The vertical singlet–triplet gap of 4-hydroxybenzylideneimidazolinone, by partitioning

4-Hydroxybenzylideneimidazolinone, C₁₀H₈N₂O₂, has the SMILES O=C1NC=N/C1=C\c1ccc(O)cc1, whose order numbers its heavy atoms. It is held planar, with these (y, z) in Å: O1 (−1.90, −3.68), C2 (−0.74, −3.31), N3 (0.40, −4.13), C4 (1.52, −3.31), N5 (1.27, −2.04), C6 (−0.14, −1.94), C7 (−0.90, −0.82), C8 (−0.52, 0.58), C9 (0.82, 1.02), C10 (1.12, 2.37), C11 (0.10, 3.33), O12 (0.34, 4.67), C13 (−1.24, 2.91), C14 (−1.54, 1.56), H on O12 (1.30, 4.82). The other hydrogens lie on the outer bisectors, with N–H = 1.01 Å and C–H = 1.09 Å. Ĥ is the Coulomb Hamiltonian of 8 of its 16 valence π electrons (90 electrons in all are frozen) in 8 orbitals: π₅² π₆² π₇² π₈² of Hartree–Fock (RHF) in 6-31G, and the lowest 4 of the 6 virtual π combinations closest to the STO-3G space. Its rounded integrals define a finite-basis problem, not the continuum one. Energies are in mEh, with totals counted from E(RHF) = −641.683 Eh. The Fock levels are π₅ −445 (33% on N3), π₆ −369 (16% each on C10 and N5), π₇ −354 (31% on C13), π₈ −289 (19% on C6), π₉ 107 (27% on C7), π₁₀ 224 (29% on C14), π₁₁ 239 (22% on C11) and π₁₂ 270 (28% on C4). Percentages are uncertified weights of orbitals on atoms and, below, of vectors in excitations i → a of the RHF determinant (only the largest are listed). The active orbitals are then relaxed to minimize the mean energy of the two states below (CASSCF), and keep their names.

Bound G = E(triplet) − E(singlet) between the lowest states of each spin in these orbitals (labels in Cs), from growing sets of perturbatively selected configurations. Bounds are rounded outwards. Widths are taken from the printed bounds; other table entries, intermediate steps and diagnostics use unrounded values.

As an exception, the bounds on G come from the printed bounds on the two energies. The Ritz bound U is rounded up.

Each set starts from the heaviest configuration in its spin's lowest state, as found by an untimed diagonalization. The kept configurations give a Ritz bound U, with residual r. Replacing Ĥ's block among the others by anything smaller gives a lower bound, as a small Schur complement. Two choices are a flat floor q, and a scaled diagonal U + κ(D − U), with D each configuration's mean energy. The best q and κ are found from that whole block, and proved by Cholesky factorizations. For small r, the scaled bound is usually about U − e₂/κ, where e₂ = Σr²/(D − U) is the second-order correction.

The singlet (1764 ¹A′ states) starts from RHF's occupations. Its largest second-order terms are 9.07 (π₇² → π₁₀²), 5.53 (π₇ π₈ → π₁₀ π₁₁) and 4.14 (π₈² → π₉²). With a residual norm of 198.35 and q = 141, the flat bound is 71.01 − √(69.99² + 198.35²) ≈ −139.4.
kept | ms | U | ‖r‖ | q | flat bound | e₂ | κ | scaled bound | state that limits κ
1 | 3200 | 1.1 | 198 | 141 | −139.4 | 58.8 | 0.35 | −111.1 | 26% π₈² → π₉²
7 | 3300 | −21.2 | 164 | 143 | −124.2 | 35.2 | 0.42 | −90.4 | 17% π₆ π₈ → π₉²
29 | 2400 | −42.0 | 122 | 153 | −105.6 | 16.6 | 0.46 | −76.6 | 20% π₈ → π₁₀
107 | 2300 | −57.0 | 67.6 | 187 | −80.4 | 3.70 | 0.53 | −64.8 | 25% π₈ → π₁₀
313 | 2000 | −60.3 | 36.3 | 230 | −65.7 | 0.930 | 0.58 | −62.1 | 3.2% π₆ π₇ π₈ → π₉² π₁₂
794 | 5500 | −61.24 | 13.9 | 252 | −61.99 | 0.119 | 0.67 | −61.44 | 7.6% π₇ π₈² → π₉² π₁₂
With 313 kept, the scaled bound is 0.72 under the uncertified −61.377, and the flat one 4.3. Plain U − e₂ is no bound: with 1 kept it gives −57.7, above that −61.377.

The triplet (2352 ³A′ states) starts from π₈ → π₉. Left outside is a state that is 42% π₆ → π₉, too low for a useful κ. With a residual norm of 190.75 and q = 117, the flat bound is 120.38 − √(3.38² + 190.75²) > −70.5.
kept | ms | U | ‖r‖ | q | flat bound | e₂ | κ | scaled bound | state that limits κ
1 | 5400 | 123.8 | 191 | 117 | −70.5 | – | – | – | 42% π₆ → π₉
7 | 10000 | 90.0 | 164 | 137 | −55.6 | 41.4 | 0.21 | −18.4 | 33% π₇ → π₁₀
35 | 7800 | 73.8 | 142 | 198 | −25.0 | 26.0 | 0.38 | 14.7 | 42% π₈ → π₁₁
131 | 6800 | 54.9 | 94.9 | 212 | −1.3 | 9.38 | 0.47 | 33.7 | 28% π₇ π₈ → π₉²
401 | 8000 | 46.7 | 55.1 | 245 | 25.6 | 2.55 | 0.56 | 41.5 | 6.5% π₆ π₇ → π₁₁ π₁₂
1060 | 13000 | 44.07 | 23.1 | 486 | 42.71 | 0.373 | 0.65 | 43.45 | 6.4% π₅ π₆ → π₁₀ π₁₂
With 401 kept, the scaled bound is 2.2 under the uncertified 43.653, and the flat one 18. Plain U − e₂ is no bound: with 7 kept it gives 48.6, above that 43.653. Ignoring the signs outside the kept 401, as Gershgorin's discs do, would cut κ from 0.56 to −0.98.

Row by row, with the better lower bound, G lies in [−71.6, 234.9], [2.8, 180.4], [56.7, 150.4], [90.7, 119.7], [101.8, 108.8] and [104.69, 105.51]. The last is [2.848, 2.872] eV, with a width of 0.78% of the uncertified |G| = 105.0 mEh. In this space the singlet is lower, as row 2 is the first to show.